Kambe's coupling scheme for a Heisenberg magnet on a graph of six sites and 15 bonds

Site i has spin sᵢ and spin vector Sᵢ (ħ = 1). Find the lowest eigenvalue E₀, and the fields h at which the magnetization jumps when −hΣᵢ Sᵢᶻ is added, for
  (a) H = 4S₁·S₂ + 4S₁·S₃ + 4S₁·S₄ + 3S₁·S₅ + 3S₁·S₆ + 4S₂·S₃ + 4S₂·S₄ + 3S₂·S₅ + 3S₂·S₆ − 2S₃·S₄ + 3S₃·S₅ + 3S₃·S₆ + 3S₄·S₅ + 3S₄·S₆ + S₅·S₆, with all spins 1/2
  (b) H = 4S₁·S₂ − S₁·S₃ − S₁·S₄ + 2S₁·S₅ + 2S₁·S₆ − S₂·S₃ − S₂·S₄ + 2S₂·S₅ + 2S₂·S₆ + 5S₃·S₄ + 2S₃·S₅ + 2S₃·S₆ + 2S₄·S₅ + 2S₄·S₆ + 5S₅·S₆, with all spins 1/2
  (c) H = 3S₁·S₂ + 5S₁·S₃ + 5S₁·S₄ + 2S₁·S₅ + 2S₁·S₆ + 5S₂·S₃ + 5S₂·S₄ + 2S₂·S₅ + 2S₂·S₆ + 2S₃·S₄ + 2S₃·S₅ + 2S₃·S₆ + 2S₄·S₅ + 2S₄·S₆ − 2S₅·S₆, with all spins 1/2
  (d) H = 2S₁·S₂ − S₁·S₃ − S₁·S₄ + S₁·S₅ + S₁·S₆ − S₂·S₃ − S₂·S₄ + S₂·S₅ + S₂·S₆ + 4S₃·S₄ + S₃·S₅ + S₃·S₆ + S₄·S₅ + S₄·S₆ + S₅·S₆, with all spins 1

(a) Let A = S₁ + S₂, B = S₃ + S₄, C = A + B, D = S₅ + S₆, S = C + D. Then
  H = 4S₁·S₂ − 2S₃·S₄ + 4A·B + S₅·S₆ + 3C·D = −3B² + (1/2)C² − D² + (3/2)S² − 9/4.
These squares commute, a group of spin p has the square p(p + 1), and only the triangle rule ties their spins. For each spin of each group, keep the least sum of the terms within it, with the spins of its two parts that reach it:
  For A, spin 0 gives 0; 1 gives 0
  For B, spin 0 gives 0; 1 gives −6
  For C, spin 0 from (1, 1) gives −6; 1 from (0, 1) gives −6 + 1 = −5; 2 from (1, 1) gives −6 + 3 = −3
  For D, spin 0 gives 0; 1 gives −2
  For S, spin 0 from (1, 1) gives −5 − 2 = −7; 1 from (0, 1) gives −6 − 2 + 3 = −5; 2 from (1, 1) gives −5 − 2 + 9 = 2; 3 from (2, 1) gives −3 − 2 + 18 = 13

So E₀ = −7 − 9/4 = −37/4, at total spin 0. Minimizing each square separately would give −41/4, 11% too low. The slopes of the lower convex hull of the last line are the fields: the magnetization jumps to 1 at h = 2, to 2 at h = 7 and to 3 at h = 11.

(b) With the same groups,
  H = 4S₁·S₂ + 5S₃·S₄ − A·B + 5S₅·S₆ + 2C·D = (5/2)A² + 3B² − (3/2)C² + (3/2)D² + S² − 21/2.
The least partial sums are
  For A, spin 0 gives 0; 1 gives 5
  For B, spin 0 gives 0; 1 gives 6
  For C, spin 0 from (0, 0) gives 0; 1 from (1, 0) gives 5 − 3 = 2; 2 from (1, 1) gives 5 + 6 − 9 = 2
  For D, spin 0 gives 0; 1 gives 3
  For S, spin 0 from (0, 0) gives 0; 1 from (1, 0) gives 2 + 2 = 4; 2 from (2, 0) gives 2 + 6 = 8; 3 from (2, 1) gives 2 + 3 + 12 = 17

So E₀ = −21/2, at total spin 0. Minimizing each square separately would give −39/2, 86% too low. The magnetization jumps to 2 at h = 4 and to 3 at h = 9.

(c) With the same groups,
  H = 3S₁·S₂ + 2S₃·S₄ + 5A·B − 2S₅·S₆ + 2C·D = −A² − (3/2)B² + (3/2)C² − 2D² + S² − 9/4.
The least partial sums are
  For A, spin 0 gives 0; 1 gives −2
  For B, spin 0 gives 0; 1 gives −3
  For C, spin 0 from (1, 1) gives −2 − 3 = −5; 1 from (1, 1) gives −2 − 3 + 3 = −2; 2 from (1, 1) gives −2 − 3 + 9 = 4
  For D, spin 0 gives 0; 1 gives −4
  For S, spin 0 from (1, 1) gives −2 − 4 = −6; 1 from (0, 1) gives −5 − 4 + 2 = −7; 2 from (1, 1) gives −2 − 4 + 6 = 0; 3 from (2, 1) gives 4 − 4 + 12 = 12

So E₀ = −7 − 9/4 = −37/4, at total spin 1. Minimizing each square separately would give −45/4, 22% too low. The magnetization jumps to 2 at h = 7 and to 3 at h = 12.

(d) With the same groups,
  H = 2S₁·S₂ + 4S₃·S₄ − A·B + S₅·S₆ + C·D = (3/2)A² + (5/2)B² − C² + (1/2)S² − 14.
The least partial sums are
  For A, spin 0 gives 0; 1 gives 3; 2 gives 9
  For B, spin 0 gives 0; 1 gives 5; 2 gives 15
  For C, spin 0 from (0, 0) gives 0; 1 from (1, 0) gives 3 − 2 = 1; 2 from (1, 1) gives 3 + 5 − 6 = 2; 3 from (2, 1) gives 9 + 5 − 12 = 2; 4 from (2, 2) gives 9 + 15 − 20 = 4
  For D, spin 0 gives 0; 1 gives 0; 2 gives 0
  For S, spin 0 from (0, 0) gives 0; 1 from (0, 1) gives 1; 2 from (0, 2) gives 3; 3 from (1, 2) gives 1 + 6 = 7; 4 from (2, 2) gives 2 + 10 = 12; 5 from (3, 2) gives 2 + 15 = 17; 6 from (4, 2) gives 4 + 21 = 25

So E₀ = −14, at total spin 0. Minimizing each square separately would give −34, 143% too low. The magnetization jumps to 1 at h = 1, to 2 at h = 2, to 3 at h = 4, to 5 at h = 5 and to 6 at h = 8.